A local average in the repulsive lattice gas on a two-dimensional net with coordination 4 and 5

The infinite net has sites A, B and C in each cell (x,y). The bonds are A–A(0,1), A–B, A–C(−1,−1), A–C(−1,1), B–B(0,1), B–C, C–C(0,1) and their translates, where a bare letter means cell 0. Each site holds n = 0 or 1 particles. The Boltzmann weight has a factor (3/5)^(nᵢnⱼ) for each bond and 2^nᵢ for each site. Bound ⟨nᵢ⟩ on site A, averaged over the lattice's symmetries, in any periodic Gibbs state.

Bounds are rounded outwards (lower ones down, upper ones up), and the gaps between them come from the printed numbers.

Averaging over lattice symmetries keeps a state Gibbs. In a Gibbs state any finite set of free sites has Boltzmann probabilities given its boundary (the Dobrushin–Lanford–Ruelle equations), but the boundary's distribution is unknown. So any quantity's average lies between its least and greatest conditional mean, and terms that average to zero by symmetry may be added to it first. The tables give these conditional means, with one boundary state for each distinct row of means, and in each ⟨X⟩ is the wanted average.

Let site 0 = A be free, with the boundary 1 = A(0,1), 2 = A(0,−1), 3 = B, 4 = C(−1,−1), 5 = C(−1,1). Take X = n₀ and Y = (n₁ + n₂ + n₄ + n₅)/4. By symmetry ⟨X⟩ = ⟨Y⟩.
boundary | odds 0:1 | X | Y | X − (6/19)(X − Y)
00000 | 1:2 | 2/3 | 0 | 0.456
00001 | 5:6 | 6/11 | 1/4 | 0.452
00011 | 25:18 | 18/43 | 1/2 | 0.444
00100 | 5:6 | 6/11 | 0 | 0.373
00101 | 25:18 | 18/43 | 1/4 | 0.365
00111 | 125:54 | 54/179 | 1/2 | 1239/3401
01011 | 125:54 | 54/179 | 3/4 | 0.443
01111 | 625:162 | 162/787 | 3/4 | 0.378
11011 | 625:162 | 162/787 | 1 | 0.45663
11111 | 3125:486 | 0.135 | 1 | 0.408
X − (6/19)(X − Y) is least at 00111, so ⟨X⟩ ≥ 1239/3401. X − (6/19)(X − Y) is greatest at 11011, so ⟨X⟩ ≤ 0.4567.

Let sites 0 = A and 1 = B be free, with the boundary 2 = A(0,1), 3 = A(0,−1), 4 = C(−1,−1), 5 = C(−1,1), 6 = B(0,1), 7 = B(0,−1), 8 = C. Take X = n₀, Y = (n₂ + n₃ + n₄ + n₅ + n₈)/5 and V = n₈. By symmetry ⟨X⟩ = ⟨Y⟩ and ⟨X⟩ = ⟨V⟩.
boundary | odds 00:01:10:11 | X | Y | V | X − (5/12)(X − Y) + (3/32)(X − V) | X − (23/59)(X − Y) + (2/23)(X − V)
0000000 | 5:10:10:12 | 22/37 | 0 | 0 | 0.403 | 0.415
0000001 | 25:30:50:36 | 86/141 | 1/5 | 1 | 0.403 | 0.416
0000010 | 25:30:50:36 | 86/141 | 0 | 0 | 0.413 | 0.425
0000011 | 125:90:250:108 | 358/573 | 1/5 | 1 | 0.413 | 0.427
0000110 | 125:90:250:108 | 358/573 | 0 | 0 | 0.423 | 0.4356
0000111 | 625:270:1250:324 | 0.6375 | 1/5 | 1 | 0.421 | 0.435
0001000 | 25:50:30:36 | 22/47 | 1/5 | 0 | 0.4003 | 0.404
0001001 | 125:150:150:108 | 258/533 | 2/5 | 1 | 0.401 | 0.406
0001010 | 125:150:150:108 | 258/533 | 1/5 | 0 | 0.411 | 0.415
0001011 | 625:450:750:324 | 0.4998 | 2/5 | 1 | 0.411 | 0.417
0001110 | 625:450:750:324 | 0.4998 | 1/5 | 0 | 0.422 | 0.426
0001111 | 3125:1350:3750:972 | 0.5134 | 2/5 | 1 | 0.421 | 0.427
0011000 | 125:250:90:108 | 66/191 | 2/5 | 0 | 0.401 | 0.397
0011001 | 625:750:450:324 | 0.3602 | 3/5 | 1 | 0.4001 | 0.398
0011010 | 625:750:450:324 | 0.3602 | 2/5 | 0 | 0.411 | 0.407
0011011 | 3125:2250:2250:972 | 0.375 | 3/5 | 1 | 0.410 | 0.408
0011110 | 3125:2250:2250:972 | 0.3748 | 2/5 | 0 | 0.420 | 0.417
0011111 | 15625:6750:11250:2916 | 0.388 | 3/5 | 1 | 0.419 | 0.417
0111000 | 625:1250:270:324 | 198/823 | 3/5 | 0 | 0.413 | 0.402
0111001 | 3125:3750:1350:972 | 0.2525 | 4/5 | 1 | 0.411 | 0.401
0111010 | 3125:3750:1350:972 | 0.252 | 3/5 | 0 | 0.421 | 0.410
0111011 | 15625:11250:6750:2916 | 0.2645 | 4/5 | 1 | 0.419 | 0.409
0111110 | 15625:11250:6750:2916 | 0.2645 | 3/5 | 0 | 0.429 | 0.418
0111111 | 78125:33750:33750:8748 | 0.275 | 4/5 | 1 | 0.426 | 0.417
1111000 | 3125:6250:810:972 | 0.1597 | 4/5 | 0 | 0.441 | 0.423
1111001 | 15625:18750:4050:2916 | 0.1685 | 1 | 1 | 0.437 | 0.420
1111010 | 15625:18750:4050:2916 | 0.1685 | 4/5 | 0 | 0.447 | 0.429
1111011 | 78125:56250:20250:8748 | 0.1775 | 1 | 1 | 0.443 | 0.427
1111110 | 78125:56250:20250:8748 | 0.177496 | 4/5 | 0 | 0.454 | 0.435601
1111111 | 390625:168750:101250:26244 | 0.1856 | 1 | 1 | 0.449 | 0.432
X − (5/12)(X − Y) + (3/32)(X − V) is least at 0011001, so ⟨X⟩ ≥ 0.4001. X − (23/59)(X − Y) + (2/23)(X − V) is greatest at 1111110, so ⟨X⟩ ≤ 0.4357.

Using every such identity gives a linear program for the boundary states' probabilities. Each row below adds one set of free sites, which replaces any that it contains. Gaps are relative to |⟨nᵢ⟩|, which is 0.413 at the last row's midpoint.
region added | unknowns | ⟨nᵢ⟩ ≥ | ⟨nᵢ⟩ ≤ | gap | time
each single site | 29 | 0.408 | 0.431 | 5.6% | 0.01 s
B, B(0,1) | 44 | 0.408 | 0.427 | 4.6% | 0.01 s
A, B | 96 | 0.409 | 0.427 | 4.4% | 0.02 s
A, A(0,1) | 232 | 0.4113 | 0.4153 | 0.97% | 0.06 s
C(−1,0), A, A(0,1) | 352 | 0.4115 | 0.4151 | 0.87% | 0.2 s
B(0,−1), A, B | 512 | 0.4117 | 0.4145 | 0.68% | 0.3 s
C(−1,0), A, C(−1,1), A(0,1) | 332 | 0.4117 | 0.4145 | 0.68% | 0.08 s
B(−1,0), C(−1,0), A, C(−1,1), A(0,1) | 768 | 0.4118 | 0.4142 | 0.58% | 1 s
C(−1,0), A, C(−1,1), A(0,1), C(−1,2), A(0,2) | 1,056 | 0.4126 | 0.4137 | 0.27% | 3 s
C(−1,0), A, B(−1,1), C(−1,1), A(0,1), C(−1,2), A(0,2) | 800 | 0.41275 | 0.41369 | 0.23% | 3 s

In row 8, the range is [0.2255, 0.5891] from one region and its own symmetries alone, [0.4105, 0.4193] with identities between single sites and [0.4118, 0.4143] with those between pairs. The largest shifts, in total variation, that each neighbour alone can cause in a site's distribution sum to as much as 5×60/473 ≈ 0.634, so Dobrushin's criterion proves the Gibbs state unique. With the weight (3/5)^(nᵢnⱼ) changed to w^(nᵢnⱼ), row 8 gives [0.2773, 0.3221] at w = 1/4, [0.3274, 0.3443] at w = 2/5, [0.4935, 0.4937] at w = 3/4 and [0.5469, 0.5470] at w = 5/6.